A donor with 21 nuclei, in a field

An electron spin 1/2 has H = 50 Sᶻ + Σ A S·I (model values, MHz) with 1 × ⁷⁵As (I = 3/2, A = 50), 2 × ²⁹Si (I = 1/2, A = 8), 6 × ²⁹Si (I = 1/2, A = 2) and 12 × ²⁹Si (I = 1/2, A = 1). Bound the lowest energy E at M = Sᶻ + Σ Iᶻ = −5, 0 and 4.

Bounds are rounded outwards (lower ones down, upper ones up), and the pieces' minima and the coefficients in Hψ/ψ are rounded down. Gains and percentages come from the printed bounds.

A star of bonds has no sign problem, so by Perron–Frobenius each group's total spin K is maximal in the lowest state, K = (3/2, 1, 3, 6). Give each a piece A S·K + βSᶻ − μm, with m = Sᶻ + Kᶻ. These sum to H − μM if Σβ = 50 + 3μ, and then E ≥ μM + the sum of their minima. Their lower Breit–Rabi levels are −A/4 − μm − ½√(A²(K+½)² + 2Aβm + β²), or AK/2 ± β/2 − μm in the stretched states m = ±(K+½). With μ = 0, β = (42, 8, 0, 0) gives E ≥ −75.675 − 10.247 − 4.000 − 3.500 = −93.422 at every M.

Barta's bound is E ≥ min Hψ/ψ for any ψ > 0, with the off-diagonal elements made negative. View a group as 2K qubits with n up, and take ψ = Π zⁿ. To the diagonal energy, flip-flops add −Σ|A|z(2K − n)/2 with the electron up, and −Σ|A|n/(2z) with it down.

M = −5. The basis state Sᶻ = −1/2, Kᶻ = (3/2, 1, −1, −6) gives E ≤ −(50 + 50×3/2 + 8×1 − 2×1 − 1×6)/2 = −62.5. With μ = −1.2 the minima are:
  A = 50, β = 23, at m = 1: −12.5 + 1.2 − ½√(100² + 2300 + 23²) ≥ −67.933
  A = 8, β = 6, at m = 1/2: −2 + 0.6 − ½√(12² + 48 + 6²) ≥ −8.950
  A = 2, β = 9, at m = −5/2: −0.5 − 3 − ½√(7² − 90 + 9²) ≥ −6.663
  A = 1, β = 8.4, at m = −11/2: −0.25 − 6.6 − ½√(6.5² − 92.4 + 8.4²) ≥ −9.109
So E ≥ −67.933 − 8.950 − 6.663 − 9.109 + 6 = −86.655. With z = (1.3, 1.3, 0.69, 0.26), Hψ/ψ is at least:
  electron up, Σn = 6: −136.1 + 57.5n₁ + 9.2n₂ + 1.69n₃ + 0.63n₄, least at (0, 0, 0, 6): −132.32
  electron down, Σn = 7: 22.5 − 44.231n₁ − 7.077n₂ − 2.45n₃ − 2.424n₄, least at (3, 2, 2, 0): −129.247
So E ≥ −132.32 by Barta. Diagonalizing 119 states certifies [−79.141, −79.140], with ⟨Kᶻ⟩ ≈ (1.35, 0.96, −1.02, −5.91).

M = 0. The basis state Sᶻ = −1/2, Kᶻ = (3/2, 1, 3, −5) gives E ≤ −(50 + 50×3/2 + 8×1 + 2×3 − 1×5)/2 = −67. With μ = −0.5 the minima are:
  A = 50, β = 29.5, at m = 1: −12.5 + 0.5 − ½√(100² + 2950 + 29.5²) ≥ −70.780
  A = 8, β = 6, at m = 1/2: −2 + 0.25 − ½√(12² + 48 + 6²) ≥ −9.300
  A = 2, β = 5, at m = 3/2: −0.5 + 0.75 − ½√(7² + 30 + 5²) ≥ −4.850
  A = 1, β = 8, at m = −5/2: −0.25 − 1.25 − ½√(6.5² − 40 + 8²) ≥ −5.570
So E ≥ −70.780 − 9.300 − 4.850 − 5.570 = −90.5. With z = (1.3, 1.3, 1.3, 1.3), Hψ/ψ is at least:
  electron up, Σn = 11: −146 + 57.5n₁ + 9.2n₂ + 2.3n₃ + 1.15n₄, least at (0, 0, 0, 11): −133.35
  electron down, Σn = 12: 22.5 − 44.231n₁ − 7.077n₂ − 1.77n₃ − 0.885n₄, least at (3, 2, 6, 1): −135.852
So E ≥ −135.852 by Barta. Diagonalizing 168 states certifies [−82.4445, −82.4444], with ⟨Kᶻ⟩ ≈ (1.38, 0.99, 2.88, −4.86).

M = 4. The basis state Sᶻ = −1/2, Kᶻ = (3/2, 1, 3, −1) gives E ≤ −(50 + 50×3/2 + 8×1 + 2×3 − 1×1)/2 = −69. With μ = −0.3 the minima are:
  A = 50, β = 34, at m = 1: −12.5 + 0.3 − ½√(100² + 3400 + 34²) ≥ −72.525
  A = 8, β = 7, at m = 1/2: −2 + 0.15 − ½√(12² + 56 + 7²) ≥ −9.740
  A = 2, β = 3, at m = 5/2: −0.5 + 0.75 − ½√(7² + 30 + 3²) ≥ −4.441
  A = 1, β = 5.1, at m = 1/2: −0.25 + 0.15 − ½√(6.5² + 5.1 + 5.1²) ≥ −4.383
So E ≥ −72.525 − 9.740 − 4.441 − 4.383 − 1.2 = −92.289. With z = (1.37, 1.37, 2.06, 5.12), Hψ/ψ is at least:
  electron up, Σn = 15: −179.29 + 59.25n₁ + 9.48n₂ + 3.06n₃ + 3.06n₄, least at (0, 0, 6, 9): −133.39
  electron down, Σn = 16: 22.5 − 43.249n₁ − 6.92n₂ − 1.486n₃ − 0.598n₄, least at (3, 2, 6, 5): −132.993
So E ≥ −133.39 by Barta. Diagonalizing 139 states certifies [−84.1094, −84.1093], with ⟨Kᶻ⟩ ≈ (1.38, 0.98, 2.87, −0.84).

Each bound's distance from the upper end of E's enclosure, relative to that end's gain below the basis state. The last two bounds optimize a log ψ that is quadratic in the n's:
M | gain | pieces | Barta | quadratic, lower | quadratic, upper
−5 | 16.64 | 45% | 320% | −80.45 (7.9%) | −79.128 (0.072%)
0 | 15.4444 | 52% | 346% | −83.71 (8.2%) | −82.4366 (0.051%)
4 | 15.1093 | 54% | 326% | −85.42 (8.7%) | −84.1010 (0.055%)